Do 4dπ and 4fδ cross in PO²²⁺?

An electron in ℝ³ has H = −½Δ − 15/r_A − 8/r_B in atomic units, with A and B fixed R apart. In ξ = (r_A+r_B)/R and η = (r_B−r_A)/R, the level 4dπ has axial angular momentum m = 1, one node in ξ and one node in η, and 4fδ has m = 2, no node in ξ and one node in η (the names are those of the united atom). Are their energies E(R) ever equal?

Bounds are rounded outwards (lower ones down, upper ones up). The column "apart by at least" and the percentage come from the printed bounds.

4dπ starts from charge 23's 4d as −529/32 − (529/56)R². 3pπ and 4dπ never cross, so at large R they end at −25/2 (n = 3 on A) and −225/32 (n = 4 on A), 4dπ with parabolic numbers n₁ = 1, n₂ = 1. There it is about −225/32 − 8/R.
4fδ starts from charge 23's 4f as −529/32. 3dδ and 4fδ never cross, so at large R they end at −25/2 (n = 3 on A) and −225/32 (n = 4 on A), 4fδ with parabolic numbers n₁ = 0, n₂ = 1. There it is about −225/32 − 8/R − 16/(5R²).
These series put 4dπ lower at small R and 4fδ lower at large R.

With E = −2p²/R², 2r_Ar_B(H−E) is the sum of X = −∂(ξ²−1)∂ + m²/(ξ²−1) + p²(ξ²−1) − 23Rξ on ξ > 1 and Y = −∂(1−η²)∂ + m²/(1−η²) + p²(1−η²) − 7Rη on |η| < 1. 4dπ pairs X's second eigenvalue α with Y's second β, and 4fδ the lowest with the second. As α + β grows with p and vanishes at the level, a level is above a trial energy exactly when its α + β > 0 there. On Laguerre and Legendre series, X and Y are diagonal plus a sum of squares. Dropping the squares beyond a cut gives exact floors under α and β, and zeroing the coefficients beyond it gives ceilings.
At R = 0.4 and p = 1.15, 4dπ has α ≤ −6.91 and β ≤ 6.88, so α + β ≤ −0.03; 4fδ has α ≥ −12.79 and β ≥ 12.88, so α + β ≥ 0.09. So 4dπ < −2(1.15/0.4)² < 4fδ.
At R = 0.6 and p = 1.695, 4dπ has α ≥ −7.83 and β ≥ 7.96, so α + β ≥ 0.13; 4fδ has α ≤ −14.1 and β ≤ 14.0, so α + β ≤ −0.1. So 4fδ < −2(1.695/0.6)² < 4dπ.
Hence they cross between 0.4 and 0.6. At 0.6, cuts at N Laguerre and L Legendre terms give:
N | L | 4fδ | 4dπ | apart by at least | time
3 | 3 | [−18.2, −16.0] | [−17.3, −15.7] | overlap | 10 ms
3 | 5 | [−16.111, −16.105] | [−15.861, −15.801] | 0.244 | 10 ms
4 | 7 | [−16.106, −16.105] | [−15.829, −15.828] | 0.276 | 10 ms

Bisecting [0.4, 0.6], with cuts that enclose each level to 1/30 of their difference before rounding:
R | 4dπ | 4fδ | lower | N, L (each the larger of the two levels')
0.5 | [−16.254, −16.252] | [−16.288, −16.287] | 4fδ | 4, 6
0.45 | [−16.436, −16.434] | [−16.360, −16.358] | 4dπ | 4, 6
0.48 | [−16.330, −16.328] | [−16.318, −16.317] | 4dπ | 5, 6
0.49 | [−16.292, −16.291] | [−16.304, −16.303] | 4fδ | 5, 6
0.485 | [−16.31035, −16.31034] | [−16.31047, −16.31046] | 4fδ | 6, 7
0.482 | [−16.3217, −16.3215] | [−16.3149, −16.3148] | 4dπ | 5, 6
0.484 | [−16.3141, −16.3140] | [−16.3120, −16.3119] | 4dπ | 5, 7
A crossing lies in [0.484, 0.485], a range of 0.21%. The product RE falls as R grows, by the virial theorem, so the energy there is between 0.485×(−16.311)/0.484 ≥ −16.345 and 0.484×(−16.314)/0.485 ≤ −16.280, using long cuts for 4dπ's floor at 0.485 and its ceiling at 0.484.

There, uncertified, 4dπ has kinetic energy 14.5, ⟨ξ⟩ = 2.44 and ⟨η⟩ = −0.09 in its eigenfunctions of X and Y, and 4fδ has 15.6, 2.80 and −0.01, so the slopes differ by 1.1/0.484 ≈ 2.3.

Since RE falls, on a stretch [x, y] the difference 4dπ − 4fδ is at least (y × 4dπ's floor at y − x × 4fδ's ceiling at x)/y:
on [1.09, 1.2], (1.09×14.6 − 1.2×13.1)/1.2 ≥ 0.161;
on [1.002, 1.09], (1.002×14.9 − 1.09×13.6)/1.09 ≥ 0.0970;
on [0.932, 1.002], (0.932×15.1 − 1.002×14)/1.002 ≥ 0.0451;
on [0.875, 0.932], (0.875×15.36 − 0.932×14.26)/0.932 ≥ 0.160;
on [0.828, 0.875], (0.828×15.51 − 0.875×14.52)/0.875 ≥ 0.156;
on [0.789, 0.828], (0.789×15.62 − 0.828×14.75)/0.828 ≥ 0.134;
on [0.756, 0.789], (0.756×15.72 − 0.789×14.94)/0.789 ≥ 0.122;
on [0.6, 0.603], (0.6×16.1 − 0.603×15.82)/0.603 ≥ 0.199.
With 9 more such stretches, not shown, that excludes a crossing from 0.6 to 1.2.